Two-sided bounds on the ionization energies of cyanogen chloride

Cyanogen chloride, ClCN, is linear, in the order Cl–C–N along z. It has Cl–C = 1.64 Å and C–N = 1.16 Å. Ĥ is the Coulomb Hamiltonian of 10 electrons (20 more are frozen) in 9 orbitals: 2π⁴ 9σ² 3π⁴ of Hartree–Fock (RHF) in cc-pVDZ, and the 4 virtual combinations closest to the STO-3G space. Its rounded integrals define a finite-basis problem, not the continuum one. Energies are in eV, with totals counted from E(RHF) = −551.789 Eh. The Fock levels are 2π −16.22 (61% on Cl), 9σ −15.93 (88% on N), 3π −12.65 (42% on N), 10σ 7.39 (49% on C), 4π 7.85 (51% on C) and 11σ 31.33 (52% on C). Percentages are uncertified weights of orbitals on atoms and, below, of vectors in excitations i → a of the RHF determinant (only the largest are listed).

ψ is the lowest of 1386 ¹A₁ states (in C₂v). Bound the vertical ionization energies I₁ ≤ I₂ ≤ …, counted within each symmetry, to ²B₂ and ²A₁ states of ClCN⁺ in the same orbitals, with trial spaces of up to n + 1 holes and n particles (1h, 2h1p, …) and sharp floors under higher levels. Bounds are rounded outwards. Widths are taken from the printed bounds; other table entries, intermediate steps and diagnostics use unrounded values.

As exceptions, the intervals for I + ε and comparisons between bounds come from the printed numbers. In the tables, the Ritz value θ₁ is an upper bound, and so is rounded up.

A converged Temple bound fixes ψ's energy at −2.6841. Counted from there, Ritz values θ_j are upper bounds on I_j. Let W be the Gram matrix of their residuals, with W₁₁ = σ₁². Let β_m be level m + 1, rounded down after an untimed diagonalization and proved by a Cholesky factorization, so that I_(m+1) ≥ β_m. If θ_m < β_m, the eigenvalues of the m×m matrix θ_j δ_jk − W_jk/√((β_m − θ_j)(β_m − θ_k)) are lower bounds on I₁ to I_m (Lehmann; Temple for m = 1).

²B₂ has 2212 states, beginning with 90% 3π hole, 86% 2π hole, 77% 3π² → 4π and 85% 3π² → 4π, and β₁ = 15.69, β₂ = 20.70 and β₃ = 21.59. The bare 3π hole has θ = 12.650 + 2.684, and 12% of its variance is from 2h1p terms; its largest part is 21% 3π³ → 4π². At 3h2p, θ₁ = 12.849, θ₂ = 15.935, W₁₁ = 9.842, W₂₂ = 12.57 and |W₁₂| = 3.137. Temple gives I₁ ≥ 12.849 − 9.842/(15.69 − 12.849) ≈ 9.38. For m = 2 the diagonal is 12.849 − 9.842/7.851 = 11.60 and 15.935 − 12.57/4.765 = 13.30, and the coupling 3.137/√(7.851×4.765) = 0.513, so I₁ ≥ 11.45 and I₂ ≥ 13.44.
space | size | ms | θ₁ | σ₁ | I₁ ≥ (m = 1) | I₁ ≥ (m = 2) | I₁ ≥ (m = 3) | I₂ without β₁
1h | 2 | 10 | 15.34 | 9.83 | −257 | −46.63 | – | [−1.42, 18.91]
2h1p | 27 | 14 | 14.71 | 8.96 | −66.88 | −20.25 | – | [2.67, 18.05]
3h2p | 203 | 17 | 12.85 | 3.14 | 9.38 | 11.45 | −308 | [13.44, 15.94]
4h3p | 728 | 69 | 12.76 | 2.32 | 10.92 | 11.91 | 12.02 | [14.65, 15.81]
5h4p | 1484 | 460 | 12.678 | 0.429 | 12.616 | 12.654 | 12.657 | [15.651, 15.696]
6h5p | 2009 | 1200 | 12.6762 | 0.229 | 12.6586 | 12.6695 | 12.6702 | [15.677, 15.694]
At 5h4p, m = 3 is 3.0 times as tight as Temple. At 3h2p, m = 3 is 92 times looser than Temple.

²A₁ has 2212 states, beginning with 86% 9σ hole, 70% 3π² → 10σ, 67% 3π² → 10σ and 90% 2π 3π → 10σ, and β₁ = 21.11, β₂ = 21.41 and β₃ = 23.03. The bare 9σ hole has θ = 15.931 + 2.684, and 35% of its variance is from 2h1p terms; its largest part is 27% 9σ 3π² → 4π². At 2h1p, Temple gives I₁ ≥ 16.286 − 7.873²/(21.11 − 16.286) ≈ 3.43.
space | size | ms | θ₁ | σ₁ | I₁ ≥ (m = 1) | I₁ ≥ (m = 2) | I₁ ≥ (m = 3)
1h | 1 | 5 | 18.62 | 12.1 | −40.51 | – | –
2h1p | 27 | 14 | 16.29 | 7.87 | 3.43 | – | –
3h2p | 201 | 17 | 14.99 | 4.78 | 11.24 | – | −205
4h3p | 731 | 63 | 14.59 | 1.43 | 14.27 | −24.31 | 14.34
5h4p | 1481 | 470 | 14.561 | 0.712 | 14.483 | 14.486 | 14.500
6h5p | 2011 | 1400 | 14.5541 | 0.0501 | 14.5536 | 14.5536 | 14.5537
At 4h3p, m = 3 is 1.3 times as tight as Temple. At 4h3p, m = 2 is 120 times looser than Temple.

The best bounds, including those from β, compare with Koopmans' theorem (ε is the Fock level, as rounded) as follows, for the distinct tabulated levels enclosed to within 2 eV:
state | largest part | I | width/I | Koopmans' −ε | I + ε
1 ²B₂ | 90% 3π hole | [12.6702, 12.6762] | 0.047% | 12.65 | [0.0202, 0.0262]
1 ²A₁ | 86% 9σ hole | [14.5537, 14.5541] | 0.0027% | 15.93 | [−1.3763, −1.3759]
2 ²B₂ | 86% 2π hole | [15.69, 15.694] | 0.025% | 16.22 | [−0.530, −0.526]